A wire with three sharp bends

A hard-walled strip of width 1 has mitred corners. Its centre line comes from infinity, turns 120° left at A, runs 2.5, turns 60° left at B, runs 2, turns 60° right at C, and goes on for ever. Bound the eigenvalues λₙ of −∇² below the continuum's edge π².

Bounds are rounded outwards (lower ones down, upper ones up). Gaps and binding energies come from the printed numbers.

A 60° sector of radius 2 fits into the outer corner at A, out to the inner corner. The first zero of J₃ is below 6.381, so λ₁ ≤ (6.381/2)² ≤ 10.18, too high to show binding.

Let the two leads start 1/4 beyond the first and last inner corners. Cut each lead off. A hard wall at the cut raises the levels. A Robin wall with the coefficient κ = √(t − ε), where t is that lead's threshold, can only lower any level that lies below the energy ε. With ε at the edge, finite elements (Lehmann–Goerisch from below, Ritz from above) bracket the count:

lead kept, in widths | Robin levels ≥ | hard levels ≤ | count | time
0 | 7.491, 9.433, 10.49 | 8.538, 10.06 | 1 to 2 | 0.4 s
1/2 | 7.797, 9.528, 10.38 | 8.046, 9.878 | 1 to 2 | 0.4 s
3/2 | 7.900, 9.602, 10.23 | 7.923, 9.723, 10.61 | 2 | 0.4 s

Putting ε at each level gives the lower bounds below, and trial tails that decay at the rate κ give the upper ones. Binding is the edge minus the upper bound.

n | κ | lower | upper | binding/edge | gap/binding
1 | 1.397 | 7.9087 | 7.9136 | 19.8% | 0.25%
2 | 0.4685 | 9.64991 | 9.64998 | 2.23% | 0.032%

So exactly two levels lie below the edge. By the same method, a lone bend has its lowest level in [9.7195, 9.7199] at 60° and [7.9131, 7.9186] at 120°. So by the upper bounds λ₁ binds 1.00 times as strongly as the sharpest bend alone. The table gives the trial probabilities (uncertified).

n | AB | BC | both ends
1 | 50.1% | 0.3% | 49.6%
2 | 11.2% | 48.2% | 40.6%